Two electrons in an elliptic quantum dot in a magnetic field

Two electrons in a trap with frequencies 1 and 1.8, and a magnetic field of cyclotron frequency 1, have the relative Hamiltonian H = p² + ¼[1.25x² + 3.49y²] − 0.5L + λ/r on ℝ², in oscillator units, with λ = 6 and L the angular momentum. E₁ ≤ E₂ ≤ … are its singlet levels that are even under inversion.

Bounds, including ρ, are rounded outwards (lower ones down, upper ones up), and the starting bound on E₁₀ is lowered by a further 0.001. Gaps come from the printed numbers.

At λ = 0 the modes have frequencies ½[√(2.8² + 1²) ∓ √(0.8² + 1²)], so the levels 0.8463(i + ½) + 2.1269(j + ½), with i + j even, begin with 1.4866 at (0, 0), 3.1792 at (2, 0), 4.4598 at (1, 1), 4.8718 at (4, 0), 5.7404 at (0, 2), 6.1524 at (3, 1), 6.5644 at (6, 0), 7.4330 at (2, 2), 7.8450 at (5, 1) and 8.2570 at (8, 0). The tangent 6/r ≥ 9/2.31 − 3r²/2.31³ takes 0.9735 off each squared trap frequency, leaving modes 0.1354 and 1.8096. So E₁ ≥ 4.868 from 3.8961 + 0.5 × 0.1354 + 0.5 × 1.8096 and E₂ ≥ 5.139 from 3.8961 + 2.5 × 0.1354 + 0.5 × 1.8096.

Trial functions are rᵏ exp(ilθ) exp(−0.35r²), with θ the angle from the x axis and |l| ≤ k ≤ D, where the two lowest powers of l = 0 enter only as 1 + λr to keep ⟨H²⟩ finite. H sends rᵏ to (l² − k²)rᵏ⁻² + λrᵏ⁻¹ + (1.4k + 1.4 − 0.5l)rᵏ + (0.3825 − 0.56 cos²θ)rᵏ⁺², and between l = −2, 0 and 2, cos²θ has diagonal 1/2, 1/2, 1/2 and couplings 1/4 and 1/4.

Levels rise with λ, and if Eₙ₊₁ ≥ ρ, a state with mean η < ρ and variance σ² proves Eₙ ≥ η − σ²/(ρ − η). So start from E₁₀ ≥ 8.255, and raise λ while the Ritz value of E₉ (D = 28) stays under that.
λ | Ritz values just below η | η − σ²/(ρ − η) | from here on
0.8 | 6.26, 6.67, 6.87, 7.85 | 8.2213 − (1.2×10⁻¹⁰)/(8.255 − 8.2213) | E₉ ≥ 8.221
1.4 | 5.60, 6.61, 7.01, 7.16 | 8.1519 − (2.4×10⁻¹²)/(8.221 − 8.1519) | E₈ ≥ 8.151
2.9 | 6.11, 6.47, 7.36, 7.59 | 8.0880 − (2.7×10⁻¹⁰)/(8.151 − 8.0880) | E₇ ≥ 8.087
4 | 5.64, 6.58, 7.05, 7.87 | 7.9996 − (1.3×10⁻⁹)/(8.087 − 7.9996) | E₆ ≥ 7.999
4.2 | 4.79, 5.75, 6.67, 7.15 | 7.9545 − (1.3×10⁻¹⁰)/(7.999 − 7.9545) | E₅ ≥ 7.954
5.8 | 5.54, 6.58, 7.35 | 7.91702 − (2.61×10⁻¹¹)/(7.954 − 7.91702) | E₄ ≥ 7.917

At λ = 6, take ρ = 7.917. On the lowest three Ritz vectors, each negative eigenvalue μ of H − ρ against (H − ρ)² gives one of Lehmann's lower bounds ρ + 1/μ, from E₃ down. E₁'s gap is relative to its Coulomb shift 4.14.
D | functions | E₃ | E₂ | E₁ | σ² for E₁ | gap | time
4 | 12 | [6.69, 8.05] | [5.64, 6.88] | ≤ 5.691 | 0.20 | – | 10 ms
6 | 24 | [6.84, 7.63] | [6.00, 6.73] | [5.554, 5.633] | 0.038 | 1.9% | 10 ms
8 | 40 | [7.14, 7.49] | [6.623, 6.684] | [5.6213, 5.6246] | 0.0057 | 0.080% | 20 ms
12 | 84 | [7.423, 7.440] | [6.67265, 6.67359] | [5.623583, 5.623612] | 6.5×10⁻⁵ | 0.00070% | 50 ms
16 | 144 | [7.43834, 7.43862] | [6.6734323, 6.6734421] | [5.62360473, 5.62360493] | 4.4×10⁻⁷ | 4.8×10⁻⁶% | 80 ms
24 | 312 | [7.438606725, 7.438606741] | [6.673441050, 6.673441051] | [5.623604892, 5.623604893] | 8.6×10⁻¹² | 2.4×10⁻⁸% | 0.22 s
Neither 3.1792 nor 5.139 could have served as Temple's ρ for E₁. E₁'s trial state has weights 0.0009, 0.0292, 0.3907, 0.4518, 0.1107, 0.0150, 0.0015, 0.0001 in l = −4, −2, 0, 2, 4, 6, 8, 10, and under 0.0001 in each other l.